A band-filling lower bound for the attractive Hubbard model on the triangular lattice at n = 5/3

Spin-½ electrons move on an infinite two-dimensional lattice. The bond vectors, in the lattice basis, are (1,0), (0,1), (1,1). Each site has six bonds.

  H = −Σ_bonds t T_ij + Σ_sites U d_i,

with T_ij = Σ_σ (c†_iσ c_jσ + h.c.), n_i = n_i↑ + n_i↓ and d_i = n_i↑ n_i↓. Here t = 1 and U = −4. There are n = 5/3 electrons per site, and e is the ground-state energy per site. How well does Pauli's principle for the Hubbard operators bound e?

Bounds are rounded outwards (lower ones down, upper ones up). Gaps and percentages come from the printed numbers.

All sites are equivalent, so a ground state averaged over lattice symmetries and spin rotations has ⟨n_iσ⟩ = 5/6. Split c_σ into ξ_σ = c_σ(1 − n_−σ) and η_σ = c_σ n_−σ. Their mean anticommutators are 1/6 and 5/6, with no cross term. On a site Σ_σ η†η = 2d and ξ†η = 0, so for any μ and λ, H − μN is a quadratic form in (ξ, η). Each level ε of the hopping matrix gives it the block [[ε − μ, ε − λ], [ε − λ, ε − μ − 2]]. Since 0 ≤ A†A ≤ {A, A†} for any sum A of these operators, the matching block of occupations lies between 0 and diag(1/6, 5/6). Its least energy f is the sum of the negative eigenvalues of that diagonal matrix times the form's block. They solve E² − τE + D = 0, with τ the product's trace and D its determinant. With both spins,
  e ≥ (5/3)μ + 2 avg f(ε),
where avg is the mean over the levels.

The band is ε = −2 cos k₁ − 2 cos k₂ − 2 cos(k₁ + k₂). Let w sum the products of t over the walks of j steps from the origin to each site. By j:
    1: 1 on (−1,−1), (−1,0), (0,−1), (0,1), (1,0), (1,1). Σw² = 6.
    2: 6 on (0,0); 2 on (−2,−1), (−1,−2), (−1,−1), (−1,0), (−1,1), (0,−1), (0,1), (1,−1), (1,0), (1,1), (1,2), (2,1); 1 on (−2,−2), (−2,0), (0,−2), (0,2), (2,0), (2,2). Σw² = 90.
    3: 15 on 6 sites; 12 on (0,0); 6 on 12 sites; 3 on 12 sites; 1 on 6 sites. Σw² = 2040.
    4: 90 on (0,0); 60 on 6 sites; 48 on 6 sites; 34 on 6 sites; 16 on 12 sites; 12 on 6 sites; 6 on 6 sites; 4 on 12 sites; 1 on 6 sites. Σw² = 54810.
    5: 360 on (0,0); 340 on 6 sites; 220 on 6 sites; 200 on 6 sites; 120 on 12 sites; 75 on 6 sites; 40 on 6 sites; 35 on 12 sites; 20 on 6 sites; 10 on 12 sites; 5 on 12 sites; 1 on 6 sites. Σw² = 1588356.
    6: 2040 on (0,0); 1680 on 6 sites; 1320 on 6 sites; 1095 on 6 sites; 690 on 12 sites; 530 on 6 sites; 330 on 6 sites; 270 on 12 sites; 156 on 6 sites; 90 on 12 sites; 66 on 12 sites; 30 on 6 sites; 20 on 6 sites; 15 on 12 sites; 6 on 12 sites; 1 on 6 sites. Σw² = 47977776.
The moment M_j = avg ε^j is (−1)^j w at the start, and M_2j = Σw². These and longer walks give M_1 = 0, M_2 = 6, M_3 = −12, M_4 = 90, M_5 = −360, M_6 = 2040, M_7 = −10080 and M_8 = 54810.

A site's |t| add up to 6, so x = ε/6 lies in [−1, 1], and any polynomial p(x) ≤ f there gives a bound. It suffices that p ≤ 0, p ≤ τ and p² − τp + D ≥ 0, which exact root isolation confirms. The mean of x^j is M_j/6^j.
  μ = 0.7, λ = 1.5: τ = ε − 71/30, D = −(1/18)ε − 0.05, p = −2.688x² + 5.023x − 2.456, and 7/6 + 2(−2.456 − 2.688 × 1/6) gives e ≥ −4.6414.
  μ = 1, λ = 1.6: τ = ε − 8/3, D = −(1/9)ε + 11/180, p = −2.278x⁴ − 3.076x³ − 0.92x² + 6.08x − 2.669, and 5/3 + 2(−2.669 − 0.92 × 1/6 − 3.076 × (−1/18) − 2.278 × 5/72) gives e ≥ −3.9527.
  μ = 0.8, λ = 1.7: τ = ε − 37/15, D = −(1/36)ε − 13/144, p = −2.911x⁶ − 6.358x⁵ − 4.465x⁴ − 1.007x³ − 0.108x² + 5.87x − 2.511, and 4/3 + 2(−2.511 − 0.108 × 1/6 − 1.007 × (−1/18) − 4.465 × 5/72 − 6.358 × (−5/108) − 2.911 × 85/1944) gives e ≥ −3.8988.
For the last, with each entry rounded from its exact value:
ε | τ | D | roots | f | p
−6 | −8.467 | 0.076 | −8.458, −0.009 | −8.467 | −8.500
−4.5 | −6.967 | 0.035 | −6.962, −0.005 | −6.967 | −6.971
−3 | −5.467 | −0.007 | −5.468, 0.001 | −5.468 | −5.473
−1.5 | −3.967 | −0.049 | −3.979, 0.012 | −3.979 | −3.981
0 | −2.467 | −0.090 | −2.503, 0.036 | −2.503 | −2.511
1.5 | −0.967 | −0.132 | −1.088, 0.121 | −1.088 | −1.090
3 | 0.533 | −0.174 | −0.228, 0.761 | −0.228 | −0.252
4.5 | 2.033 | −0.215 | −0.101, 2.134 | −0.101 | −2.034
6 | 3.533 | −0.257 | −0.071, 3.605 | −0.071 | −11.490

Upper bounds come from trial states. Uncorrelated sites, filled at random so as to minimize just the on-site terms, have energy −10/3. A BCS state (on-site pair amplitudes up to 0.28) gives e ≤ −3.7857. Separate strips holding 5/6 of the bonds, in matrix-product states of bond dimension 50, give e ≤ −3.7461. A gap is the distance from a lower bound to −3.7857, relative to the energy −10/3 + 3.7857 ≈ 0.4524 gained over the uncorrelated sites.

Higher degrees use longer walks:
highest degree allowed | μ | λ | lower bound | gap | seconds
2 | 0.7 | 1.5 | −4.6414 | 189% | 0.2
4 | 1 | 1.6 | −3.9527 | 37% | 0.2
6 | 0.8 | 1.7 | −3.8988 | 25% | 0.2
8 | 0.88 | 1.75 | −3.8911 | 23% | 0.3
12 | 0.84 | 1.72 | −3.8894 | 23% | 0.5
16 | 0.85 | 1.71 | −3.8878 | 23% | 0.6
24 | 0.84 | 1.71 | −3.8874 | 22% | 2

Bounding the two parts of H separately gives −0.8764 for the free band (at degree 24) and −10/3 for the on-site term, or −4.2098 together, a gap of 94%. The table's last row closes 76% of that. With λ = μ, so that no multiple of ξ†η = 0 is added to H − μ Σ c†c, degree 24 gives −3.9855 in place of −3.8874.

Anderson's bound instead spreads one cell of H − μN over equivalent terms of an operator h on the sites 00 01 02 11 12 22, numbered from 1, and takes its lowest level over all particle numbers. Sites are named by position, so 10 is the site at (1,0). The best weights, at μ = −0.07, round to
  h = −1.5(T_12 + T_14 + T_23 + T_35 + T_46 + T_56)/6 − 1.5(T_24 + T_25 + T_45)/3 + 0.18(d_1 + d_3 + d_6)/3 − 4.18(d_2 + d_4 + d_5)/3 − 0.57(n_1 + n_3 + n_6)/3 + 0.64(n_2 + n_4 + n_5)/3.
With 0, 1, 2, … electrons the lowest levels are about 0.00, −1.07, −2.55, −2.85, −3.21, −3.48, −3.833, −3.850, −3.854, −3.853, −3.862, −3.845, −3.860. The proved minimum gives e ≥ −3.8620 − 0.07 × 5/3 ≥ −3.9787.
Below, U varies, and new upper bounds are from mean-field states.
U | separate parts | degree 24 | cluster | upper bound
−1 | −1.7097 | −1.5906 | −1.7276 | −1.5594
−2 | −2.5430 | −2.3388 | −2.4664 | −2.2736
−4 | −4.2098 | −3.8874 | −3.9787 | −3.7857
−8 | −7.5430 | −7.0739 | −7.1265 | −6.9646
−16 | −14.2097 | −13.5892 | −13.6280 | −13.5087
The cluster never beats the degree-24 bound here.

Result: −3.8874 ≤ e ≤ −3.7857, a gap of 22%. The lower bound comes from band filling at degree 24, by a separate certificate that is not shown.